Is the CCSD density matrix that of any state? Acetaldehyde oxide (CH₃CHOO) with its C1–C2–O1–O2 dihedral at 30°, (8e, 8o)

The model geometry is Cs, with these bond lengths in Å: C1–C2 1.47; C2–O1 1.26; O1–O2 1.32; C1–H1, C1–H2 1.10; C1–H3 1.09; C2–H4 1.09. Angles: O1–C2–C1 120°, O2–O1–C2 118°, H4–C2–C1 126°, H3–C1–C2 112°, H1–C1–C2 109°. Dihedrals: H1–C1–C2–O1 57°, O2–O1–C2–C1 0°, O1–C2–C1–H3 180°, H4–C2–C1–H3 0°. From there the two halves turn rigidly about C2–O1, until the dihedral C1–C2–O1–O2 is 30°. H is the Coulomb Hamiltonian of 8 electrons in the 8 natural orbitals of a singlet CASSCF/6-31G solution, with 12 inner orbitals kept full. This finite model is defined by its integrals in double precision, and its lower bounds say nothing about the continuum.

Orbitals (main atomic weights):
1: σ(C1–H1); C1 2p 48%, H1 1s 40%
2: σ(C2–O1); O1 2p 60%, C2 2p 24%
3: σ(O1–O2); O1 2p 49%, O2 2p 37%
4: π(C2–O1); O1 2p 66%, C2 2p 31%
5: π*(C2–O1); C2 2p 57%, O1 2p 26%
6: σ*(O1–O2); O2 2p 55%, O1 2p 23%
7: σ*(C2–O1); C2 2p 34%, O1 2p 23%, C2 2s 20%, non-valence 10%
8: σ*(C1–H1); H1 1s 53%, C1 2p 31%

The determinant Φ with occupations |22220000⟩ lies at −227.4857 hartree. E is H's lowest singlet eigenvalue, in millihartree (mEh) from there, and −E will be called the correlation energy. Which positivity conditions do the CCSD moments break, and does that take the CCSD energy below E?

Energy bounds are rounded outwards (lower ones down, upper ones up), and the Hartree–Fock, MP2, CCSD and CCSD(T) energies towards E. The bounds' gaps, and the percentages that follow, come from the printed numbers.

⟨H⟩ is linear in the one- and two-electron density matrices (the moments), so its minimum under conditions that every state obeys is a lower bound, here certified in interval arithmetic. The minimizing moments are called the optimum. With annihilators a, occupations n = a†a and their total N, ⟨B†B⟩ ≥ 0 for any linear combination B of monomials aa (D), a†a† (Q) or a†a (G). For aaa (T1) or a†aa (T2), the three-electron terms cancel in ⟨B†B + BB†⟩ ≥ 0. The moments are spin-invariant, and obey the sum rules ⟨X(N − 8)⟩ = ⟨XS_z⟩ = 0 for X = 1 or a†a.

Full CI (1,764 singlet functions) gives a state Ψ with the leading weights |22220000⟩ 0.930, |22202000⟩ 0.023, |22020200⟩ 0.011, |21211010⟩ 0.0099, |02220002⟩ 0.0075, |22111100⟩ 0.0041. Ψ proves E ≤ −140.366 and is numerically exact, so a lower bound's gap to that is its own slack. MP2, CCSD (iterated from the CISD amplitudes) and CCSD(T) are floating-point values for the same H, on the restricted Hartree–Fock solution that Φ relaxes to. Its HOMO–LUMO gap is 0.79 hartree. In mEh from Φ, it lies at −0.609, MP2 at −123.238, CCSD at −139.090 and CCSD(T) at −139.524.

The CCSD moments are symmetrized matrix elements between its left (Λ) and right states. They obey the sum rules and give its energy, but since the two states differ, squares need not be positive. Like the optima, they are uncertified. In this selection, n with no arrow counts both spins, and S is an orbital's spin.
rounded mean of | Ψ | CCSD | DQG+T1+T2 | DQG
n₁ | 1.982 | 1.982 | 1.982 | 1.982
n₂ | 1.975 | 1.976 | 1.975 | 1.972
n₃ | 1.965 | 1.965 | 1.964 | 1.961
n₄ | 1.933 | 1.936 | 1.933 | 1.926
n₅ | 0.067 | 0.065 | 0.068 | 0.075
n₆ | 0.034 | 0.034 | 0.035 | 0.038
n₇ | 0.026 | 0.025 | 0.026 | 0.028
n₈ | 0.018 | 0.017 | 0.018 | 0.018
a†₅↑a†₅↓a₄↓a₄↑ | −0.152 | −0.150 | −0.153 | −0.163
a†₆↑a†₆↓a₃↓a₃↑ | −0.108 | −0.108 | −0.108 | −0.119
a†₈↑a†₈↓a₁↓a₁↑ | −0.089 | −0.089 | −0.089 | −0.090
S₄·S₅ | −0.010 | −0.010 | −0.010 | −0.009
S₂·S₇ | −0.008 | −0.008 | −0.008 | −0.009

An eigenvalue is the least value of a condition's mean square over B with coefficients of norm 1. For the CCSD moments:
condition | eigenvalue | its operator B
D | −0.00016 | 0.83 a₅↓a₅↑ − 0.45 a₆↓a₆↑ − 0.16 a₇↓a₇↑ + 0.15 a₆↓a₅↑ − 0.15 a₆↑a₅↓ + …
Q | −0.00016 | 0.88 a†₄↑a†₄↓ − 0.40 a†₃↑a†₃↓ − 0.19 a†₂↑a†₂↓ + 0.13 a†₅↑a†₅↓ + …
G | −0.00016 | 0.72 a†₄↑a₅↓ − 0.62 a†₃↑a₆↓ − 0.19 a†₂↑a₆↓ + 0.14 a†₄↑a₆↓ − 0.12 a†₂↑a₇↓ + …
T1 | above −10⁻⁵ | –
T2 | −0.00024 | 0.52 n₅↑a₄↑ + 0.34 n₅↓a₄↑ + 0.31 a†₇↑a₅↑a₂↑ + 0.24 n₇↑a₄↑ − 0.22 n₄↓a₄↑ + …

CCSD violates D, for example on orbitals 2 [σ(C2–O1)], 3 [σ(O1–O2)], 4 [π(C2–O1)], 5 [π*(C2–O1)] and 7 [σ*(C2–O1)]. Take B₁ = a₄↑a₂↑, B₂ = a₄↑a₃↑ and B₃ = a₇↑a₅↑.
rounded mean of | Ψ | CCSD
B₁†B₁ = n₂↑n₄↑ | 0.95616 | 0.95720
B₂†B₂ = n₃↑n₄↑ | 0.95028 | 0.95114
B₃†B₃ = n₅↑n₇↑ | 0.00238 | 0.00165
B₁†B₂ = n₄↑a†₂↑a₃↑ | −0.00057 | −0.00060
B₁†B₃ = a†₂↑a†₄↑a₇↑a₅↑ | 0.03776 | 0.03666
B₂†B₃ = a†₃↑a†₄↑a₇↑a₅↑ | −0.01696 | −0.01643
For B = 2B₁ − B₂ − 50B₃, the last column gives ⟨B†B⟩ = 4×0.95720 + 0.95114 + 2500×0.00165 + 4×0.00060 − 200×0.03666 − 100×0.01643 = −0.06766, against 1.47920 in Ψ.

CCSD violates Q, for example on orbitals 2 [σ(C2–O1)], 3 [σ(O1–O2)], 6 [σ*(O1–O2)] and 7 [σ*(C2–O1)]. Take B₁ = a†₆↑a†₇↑ and B₂ = a†₂↑a†₃↑.
rounded mean of | Ψ | CCSD
B₁†B₁ = (1−n₆↑)(1−n₇↑) = 1 − n₆↑ − n₇↑ + n₆↑n₇↑ | 0.970631 | 0.971106
B₂†B₂ = (1−n₂↑)(1−n₃↑) = 1 − n₂↑ − n₃↑ + n₂↑n₃↑ | 0.000659 | 0.000331
B₁†B₂ = a₇↑a₆↑a†₂↑a†₃↑ = a†₂↑a†₃↑a₇↑a₆↑ | 0.018970 | 0.018468
In the last column the cross term's size exceeds the Cauchy–Schwarz limit √(0.971106×0.000331) = 0.017929. For B = B₁ − 46B₂, ⟨B†B⟩ = 0.971106 + 2116×0.000331 − 92×0.018468 = −0.027554, against 0.619835 in Ψ.

The lower bounds L are:
conditions | L | gap over −E | seconds
DQ | −972.073 | 593% | 0.5
DQG | −147.683 | 5.2% | 0.8
DQG+T1 | −143.050 | 1.9% | 1.7
DQG+T1+T2 | −140.857 | 0.35% | 20
Each comes with an identity ⟨H⟩ − L = a sum of squares, which holds for any moments that obey the sum rules. Split by condition, the certificates found give, in mEh:
certificate | moments | D | Q | G | T1 | T2 | rounding | ⟨H⟩ − L
DQ | Ψ | 423.079 | 408.626 | – | – | – | 0.002 | 831.707
DQ | CCSD | 421.638 | 411.345 | – | – | – | 0.000 | 832.983
DQG | Ψ | 0.747 | 0.568 | 6.000 | – | – | 0.002 | 7.317
DQG | CCSD | 0.717 | 0.553 | 7.322 | – | – | 0.001 | 8.593
DQG+T1 | Ψ | 0.105 | 0.053 | 1.957 | 0.568 | – | 0.001 | 2.684
DQG+T1 | CCSD | 0.005 | 0.005 | 3.371 | 0.578 | – | 0.001 | 3.960
DQG+T1+T2 | Ψ | 0.001 | 0.003 | 0.268 | 0.005 | 0.212 | 0.002 | 0.491
DQG+T1+T2 | CCSD | 0.001 | 0.000 | 1.054 | 0.007 | 0.705 | 0.000 | 1.767

CCSD is at least 1.276 mEh above E (about 0.91% of −E), although no state has its moments. CCSD(T) is at least 0.842 mEh above E (about 0.60% of −E). MP2 is at least 17.128 mEh above E (about 12% of −E).